The order of the low levels of two electrons on three charges 3/4 (equilateral triangle, R = 2 bohr)

Two electrons move in the continuum around fixed point charges: X(1), X(2) and X(3) form an equilateral triangle of side R, where R = 2. In atomic units Ĥ = h₁ + h₂ + 1/r₁₂, with h = −∇²/2 − (3/4)/r_X(1) − (3/4)/r_X(2) − (3/4)/r_X(3). Energies omit the Coulomb energy among the centres, 3·(9/16)/2 ≈ 0.844. The point group is D3h, with X(1) at (1.15, 0, 0), X(2) at (−0.58, 1.00, 0) and X(3) at (−0.58, −1.00, 0). Levels are numbered 1¹A₁′, 2¹A₁′, … in each sector. How much of their order can be proved?

Bounds are rounded outwards (lower ones down, upper ones up). Gaps come from the printed numbers.

The states of h below −0.119 are counted by the eigenvalues above 1 of its Birman–Schwinger kernel. Expanding that in 1518 Sturmians, with a bound on the rest, shows that eigenvalue number 31 is at most 0.942, so there are only 30: 7×a₁′ + 6×e′ + 4×a₂″ + 3×e″ + a₂′. Gaussian orbitals |i⟩ approximate those, and 2×e′ + e″ + 2×a₁′ + a₂″ more allow for correlation. Bounds on their residuals prove h ≥ Σ eᵢ|i⟩⟨i| − 0.119(1 − P), where P projects on all 39. These are the main ones used below, with their radius about the centre of charge and their e:

orbital | √⟨r²⟩ | e
1a₁′ | 1.62 | −1.1477
1e′ | 2.48 | −0.6467
1a₂″ | 3.08 | −0.5061
2a₁′ | 4.37 | −0.4124

Without repulsion a configuration has its bare energy, the sum of its e. A state with an electron outside P is only known to lie above −1.1477 − 0.119 = −1.2667, a ceiling on every bound from these orbitals. Bazley's projection restores part of the repulsion: by Cauchy–Schwarz, 1/r₁₂ is at least the operator that is (Q r₁₂ Q)⁻¹ on a set Q of configurations and 0 elsewhere, so that replacement lowers every level. Here Q holds all 1521 products, and the true Ĥ in the same space gives upper bounds (14 s). Each gap is relative to the level's distance below the one-electron ion at −1.148.

level | leading configuration (uncertified) | its bare energy | lower | upper | gap
1¹A₁′ | (1a₁′)² 92% | −1.1477 − 1.1477 = −2.2954 | −1.772 | −1.753 | 3.1%
1³E′ | 1a₁′ 1e′ 93% | −1.1477 − 0.6467 = −1.7944 | −1.449 | −1.443 | 2.0%
1¹E′ | 1a₁′ 1e′ 67% | −1.1477 − 0.6467 = −1.7944 | −1.361 | −1.349 | 6.0%
1³A₂″ | 1a₁′ 1a₂″ 86% | −1.1477 − 0.5061 = −1.6538 | −1.351 | −1.347 | 2.0%
1³A₁′ | 1a₁′ 2a₁′ 85% | −1.1477 − 0.4124 = −1.5601 | −1.328 | −1.326 | 1.1%
1¹A₂″ | 1a₁′ 1a₂″ 67% | −1.1477 − 0.5061 = −1.6538 | −1.322 | −1.316 | 3.6%
2¹A₁′ | 1a₁′ 2a₁′ 65% | −1.1477 − 0.4124 = −1.5601 | −1.308 | −1.302 | 3.9%

The same calculation puts every other level at −1.267 or above, so exactly 3·1 + 1·2 + 2·3 + 1·6 = 17 states lie lower, counting each level's spin and spatial degeneracy. The proved order is 1¹A₁′ < 1³E′ < {1¹E′, 1³A₂″} < 1³A₁′ < 1¹A₂″ < 2¹A₁′, with overlapping enclosures in braces. Repulsion puts 1³A₁′ below 1¹A₂″, although 1a₁′ 2a₁′ starts 0.0937 above 1a₁′ 1a₂″.

Separate Temple–Lehmann bounds with correlated Gaussians narrow 1¹A₁′ to [−1.75642818, −1.75642745], 1³E′ to [−1.44470170, −1.44469596], 1¹E′ to [−1.3515858, −1.3515552] and 2¹A₁′ to [−1.303517, −1.303505]. That sharpens the order to 1¹A₁′ < 1³E′ < 1¹E′ < 1³A₂″ < 1³A₁′ < 1¹A₂″ < 2¹A₁′.

Where one configuration makes up at least half of both a triplet and a singlet of the same symmetry, the best of these enclosures test Hund's rule. The means are those of the pure configuration in each spin:

configuration | levels | ⟨r₁₂⟩ | ⟨1/r₁₂⟩ | singlet − triplet | lower level
1a₁′ 1e′ | 1³E′, 1¹E′ | 3.06, 2.36 | 0.378, 0.570 | [0.09311016, 0.09314650] | triplet
1a₁′ 1a₂″ | 1³A₂″, 1¹A₂″ | 3.42, 3.01 | 0.342, 0.432 | [0.025, 0.035] | triplet
1a₁′ 2a₁′ | 1³A₁′, 2¹A₁′ | 4.39, 4.30 | 0.263, 0.320 | [0.022483, 0.024495] | triplet